Levels of the log-cosh potential, bounded by its classical partition function

In the continuum in three dimensions, H = −∇² + V(r) (ħ = 1, mass ½), with V(r) = 3 ln(cosh(r)). Bound the lowest level E for ℓ = 0, 1, 2, 3, 6, 9 and 10, from integrals of the Boltzmann factor e^(−tV). Errors, in brackets, are relative to the kinetic energy.

Bounds are rounded outwards (lower ones down, upper ones up). Errors come from the printed numbers, unless stated otherwise.

Dividing out r^ℓ makes each of these levels a ground state in D = 3 + 2ℓ dimensions. There the classical partition function is Z = cJ/t^(D/2), with J = ∫r^(D−1) e^(−tV) dr and c = 2^(1−D)/Γ(D/2). Golden–Thompson gives e^(−tE) ≤ Z for every t (Symanzik's bound). One can instead bound the kinetic energy by the density's entropy (log-Sobolev), and then use Gibbs' variational principle. That raises the bound to E ≥ (D ln(e/2) − ln Z)/t, which is exact for an oscillator. For comparison, Hardy's inequality gives E ≥ min[V + 0.25(D − 2)²/r²]. From above, ψ = e^(−tV/2) has the energy ⟨V⟩ + 0.25t²⟨V′²⟩, where V′ = 3 sinh(r)/cosh(r). Integrals are enclosed in interval arithmetic, and errors are measured from the middle of a validated node count's interval.

For ℓ = 0, D = 3, c = 1/(2√π) and 3.2113 < E < 3.2114, with a kinetic energy near 1.43.
- Hardy's inequality gives the minimum of V + 0.25/r², at r ≈ 0.66, so E ≥ 1.18 (142%).
- Symanzik, at t = 1.4: J ≈ 0.1968 and ln Z ≈ −3.396, so E ≥ 2.42 (55%).
- Log-Sobolev, at t = 1.06: J ≈ 0.32865, so tE is at least about 0.9206 + 2.4657, and E ≥ 3.194 (1.2%). Numerically, Gibbs' step causes 79% of the unrounded error.
- The trial state, at t = 1.06: ⟨V⟩ ≈ 1.7815 and ⟨V′²⟩ ≈ 5.28222, so E ≤ 3.266 (3.8%).

The log-Sobolev bound in the other sectors:
ℓ | c | t | J | ln Z | lower
1 | 1/(12√π) | 1.15 | 0.40579 | −4.3086 | 5.080 (1.3%)
2 | 1/(120√π) | 1.24 | 0.82371 | −6.3067 | 6.818 (1.3%)
3 | 1/(1680√π) | 1.3 | 2.6513 | −8.2045 | 8.435 (1.2%)
6 | 1/(17297280√π) | 1.5 | 308.52 | −14.5476 | 12.766 (0.97%)
9 | 1/(670442572800√π) | 1.7 | 114900 | −21.7233 | 16.568 (0.72%)
10 | 1/(28158588057600√π) | 1.74 | 1301500 | −23.8319 | 17.752 (0.66%)

The other two lower bounds, the trial state's upper bound, and the true level with its uncertified kinetic energy:
ℓ | Hardy | Symanzik | trial state | E between | ⟨T⟩
1 | 3.34 (81%) | 3.89 (56%) | 5.201 (4.2%) | 5.1085 and 5.1086 | 2.19
2 | 5.27 (55%) | 5.26 (56%) | 6.98 (4.4%) | 6.8541 and 6.8542 | 2.86
3 | 7.03 (42%) | 6.54 (56%) | 8.62 (4.1%) | 8.4772 and 8.4773 | 3.44
6 | 11.61 (24%) | 10.03 (56%) | 12.98 (3.4%) | 12.8139 and 12.8140 | 4.95
9 | 15.55 (17%) | 13.12 (56%) | 16.78 (2.7%) | 16.6131 and 16.6132 | 6.23
10 | 16.77 (15%) | 14.08 (56%) | 17.96 (2.5%) | 17.7956 and 17.7957 | 6.62

Hardy beats Symanzik for ℓ = 2, 3, 6, 9 and 10, but never beats log-Sobolev here.